Weighted cluster bounds for the spinless model with two repulsions on the chain of linked squares at n = 1/2

Spinless fermions move on an infinite one-dimensional lattice with sites A, B, C and D in each cell. Each cell's bonds, with the far end's cell offset in brackets, are of four types:
  α (in squares): A–B, A–C, B–D, C–D, with t = 1, V = 6
  β (links): D–A(1), with t = 0.5, V = 3
  γ (farther pairs): A–D, with t = 0, V = 3
  δ (farther pairs): B–C, with t = 0, V = 3
Coordination numbers are 4 for A and D, and 3 for B and C.

  H = Σ_bonds [−t T_ij + V q_i q_j],

with T_ij = c†_i c_j + h.c. and q_i = n_i − ½. There are n = 1/2 fermions per site, or 2 per cell, and e is the ground-state energy per site. How well do clusters of 2 to 14 sites bound e from below?

Bounds are rounded outwards (lower ones down, upper ones up). Unless stated otherwise, gaps and percentages come from the printed numbers.

Single bonds. First write H as a sum of two-site operators h.
  α, 4 per cell (1 = A, 2 = B): h = −T_12 + 6 q_1 q_2. With N = 0 to 2 fermions the lowest levels are 1.5, −2.5 and 1.5.
  β, 1 per cell (1 = D, 2 = A): h = −0.5 T_12 + 3 q_1 q_2. The levels are 0.75, −1.25 and 0.75.
  γ, 1 per cell (1 = A, 2 = D): h = 3 q_1 q_2. The levels are 0.75, −0.75 and 0.75.
  δ, 1 per cell (1 = B, 2 = C): the same h as γ.
The minima add, so e ≥ [4 × (−2.5) − 1.25 − 0.75 − 0.75]/4 = −3.1875.

Upper bounds come from trial states. Uncorrelated sites, filled at random, have energy 0. A Hartree–Fock state in a doubled cell (densities that differ by up to 0.87 on equivalent sites) gives e ≤ −1.511688. A matrix-product state of bond dimension 16 gives e ≤ −1.512807. A gap is the distance from a lower bound to −1.512807, relative to the energy 1.512807 gained over the uncorrelated sites.

Anderson's clusters. Averaging a ground state over the lattice's symmetries keeps its energy and gives equivalent terms equal means. The equivalent sites are A ~ D and B ~ C. So if a cluster operator h has the same total coefficient, for each type of term, as one cell of H, then 4e = ⟨h⟩, which is at least the lowest level λ of h over all sectors of particle number. Particle–hole symmetry makes a chemical potential unnecessary. A cluster's means refer to the lowest state of h, or to a mixture if there are several. Several clusters (I, II, …) may share h, and then their λ add. In equal sharing, each of them counts once for every symmetric copy that it has per cell. The table gives the lower bound on e when each total is shared equally, and when the shares are optimized. Sites are named by position, so B1 is site B of cell 1.
row | sites | shape | bonds | largest sector | equal weights | optimized | gap | seconds
(a) | A0 B0 C0; A0 D0 A1 | triangle; path | 2α 1δ; 1β 1γ | 3 | −2.066399 | −2.066399 | 37% | <0.1
(b) | A0 B0 C0 D0; B0 C0 D0 A1 | complete graph; triangle, one dangling site | 4α 1γ 1δ; 2α 1β 1δ | 6 | −1.600519 | −1.547905 | 2.3% | <0.1
(c) | A0 B0 C0 D0 A1 | four triangles, one dangling site | 4α 1β 1γ 1δ | 10 | −1.547809 | −1.536605 | 1.6% | <0.1
(d) | A0 B0 C0 D0 A1 B1 | four triangles, two dangling sites | 5α 1β 1γ 1δ | 20 | −1.623228 | −1.525959 | 0.87% | <0.1
(e) | D0 A1 B1 C1 D1 A2 | four triangles, two dangling sites | 4α 2β 1γ 1δ | 20 | −1.535560 | −1.535560 | 1.5% | <0.1
(f) | A0 B0 C0 D0 A1 B1 C1 | five triangles | 6α 1β 1γ 2δ | 35 | −1.551203 | −1.515784 | 0.20% | <0.1
(g) | B0 D0 A1 B1 C1 D1 A2 | four triangles, three dangling sites | 5α 2β 1γ 1δ | 35 | −1.653761 | −1.525096 | 0.81% | <0.1
(h) | A0 B0 C0 D0 A1 B1 C1 D1 | eight triangles | 8α 1β 2γ 2δ | 70 | −1.532074 | −1.514112 | 0.086% | <0.1
(i) | A0 B0 C0 D0 A1 B1 C1 D1 A2 | eight triangles, one dangling site | 8α 2β 2γ 2δ | 126 | −1.529754 | −1.513828 | 0.067% | 0.2
(j) | A0 B0 C0 D0 A1 B1 C1 D1 A2 B2 | eight triangles, two dangling sites | 9α 2β 2γ 2δ | 252 | −1.573671 | −1.513829 | 0.068% | 0.5
(k) | D0 A1 B1 C1 D1 A2 B2 C2 D2 A3 | eight triangles, two dangling sites | 8α 3β 2γ 2δ | 252 | −1.528396 | −1.513825 | 0.067% | 0.2
(l) | A0 B0 C0 D0 A1 B1 C1 D1 A2 B2 C2 D2 | twelve triangles | 12α 2β 3γ 3δ | 924 | −1.522348 | −1.512847 | 0.0026% | 1
(m) | A0 B0 C0 D0 A1 B1 C1 D1 A2 B2 C2 D2 A3 B3 | twelve triangles, two dangling sites | 13α 3β 3γ 3δ | 3432 | −1.554740 | −1.512852 | 0.0030% | 5
(n) | D0 A1 B1 C1 D1 A2 B2 C2 D2 A3 B3 C3 D3 A4 | twelve triangles, two dangling sites | 12α 4β 3γ 3δ | 3432 | −1.524636 | −1.512854 | 0.0031% | 2
With equal weights (d), (f), (g), (j), (m) and (n) each lose to some smaller cluster. Optimized, (f) with 7 sites beats every equal-weight row.

Number the sites as listed, from 1. Row (b) has bonds α 12 13 24 34, γ 14, δ 23 in I and α 13 23, β 34, δ 12 in II. Its optimized weights round to
  h on I = −3.08(T_12 + T_13 + T_24 + T_34)/4 + 5.1(q_1 q_2 + q_1 q_3 + q_2 q_4 + q_3 q_4)/4 + 3 q_1 q_4 − 5.62 q_2 q_3.
  h on II = −0.92(T_13 + T_23)/2 − 0.5 T_34 + 18.9(q_1 q_3 + q_2 q_3)/2 + 3 q_3 q_4 + 8.62 q_1 q_2.
With 0, 1, 2, … fermions the lowest levels are about 0.62, −2.649, −2.648, −2.649, 0.62 on I; 7.63, −3.544, −3.543, −3.544, 7.63 on II. The proved minima give e ≥ [−2.648703 − 3.543719]/4 ≥ −1.548106. A separate certificate, not shown, has less rounded coefficients, and its own minima over all particle numbers give −1.547905.

Row (c) has bonds α 12 13 24 34, β 45, γ 14, δ 23. Its optimized weights round to
  h = −1.65(T_12 + T_13)/2 − 2.35(T_24 + T_34)/2 − 0.5 T_45 + 2.06(q_1 q_2 + q_1 q_3)/2 + 21.94(q_2 q_4 + q_3 q_4)/2 + 3 q_4 q_5 + 3 q_1 q_4 + 3 q_2 q_3.
The levels are about 8.25, −6.147, −6.146, −6.146, −6.147, 8.25. The proved minimum gives e ≥ −6.146540/4 = −1.536635. A separate certificate with less rounded coefficients gives −1.536605.

Row (d) has bonds α 12 13 24 34 56, β 45, γ 14, δ 23. Its optimized weights round to
  h = −1.577(T_12 + T_13)/2 − 2.177(T_24 + T_34)/2 − 0.246 T_56 − 0.5 T_45 + 2.317(q_1 q_2 + q_1 q_3)/2 + 21.78(q_2 q_4 + q_3 q_4)/2 − 0.097 q_5 q_6 + 3 q_4 q_5 + 3 q_1 q_4 + 3 q_2 q_3.
The levels are about 8.25, −6.02, −6.104, −6.104, −6.104, −6.02, 8.25. The proved minimum gives e ≥ −6.103836/4 = −1.525959.

Row (i) has bonds α 12 13 24 34 56 57 68 78, β 45 89, γ 14 58, δ 23 67. In its certificate, h is the sum over rows of the coefficient times the average of the operators.
operators | equal share | mean at equal shares (uncertified) | optimized coefficient, rounded
T_ij on α bonds, total −4:
  T_12, T_13 | 1/4 | 0.43 | −0.46
  T_24, T_34 | 1/4 | 0.32 | −0.95
  T_56, T_57 | 1/4 | 0.35 | −1.54
  T_68, T_78 | 1/4 | 0.32 | −1.05
T_ij on β bonds, total −0.5:
  T_45 | 1/2 | 0.10 | −0.3
  T_89 | 1/2 | 0.20 | −0.2
q_i q_j on α bonds, total 24:
  q_1 q_2, q_1 q_3 | 1/4 | −0.21 | −0.85
  q_2 q_4, q_3 q_4 | 1/4 | −0.21 | 2.29
  q_5 q_6, q_5 q_7 | 1/4 | −0.22 | 11.53
  q_6 q_8, q_7 q_8 | 1/4 | −0.21 | 11.03
q_i q_j on β bonds, total 3:
  q_4 q_5 | 1/2 | −0.19 | 3.02
  q_8 q_9 | 1/2 | −0.22 | −0.02
q_i q_j on γ bonds, total 3:
  q_1 q_4 | 1/2 | 0.16 | −0.76
  q_5 q_8 | 1/2 | 0.18 | 3.76
q_i q_j on δ bonds, total 3:
  q_2 q_3 | 1/2 | 0.16 | −0.28
  q_6 q_7 | 1/2 | 0.18 | 3.28
The levels are about 8.25, −1.46, −5.07, −6.052, −6.055, −6.055, −6.052, −5.07, −1.46, 8.25. The proved minimum gives e ≥ −6.055356/4 = −1.513839. A separate certificate with less rounded coefficients gives −1.513828. Equal weights let ⟨T_12⟩ exceed ⟨T_68⟩ by 0.11, and the optimum brings both to about 0.34.

Reweighting (i) gains 0.015926, or 94% of its gap at equal weights. By the unrounded bounds of separate runs, reweighting only q_i q_j gives 42% of that gain and only T_ij gives 25%.

Result: −1.512847 ≤ e ≤ −1.512807, a gap of 0.0026%. The lower bound comes from row (l), by a separate certificate that is not shown.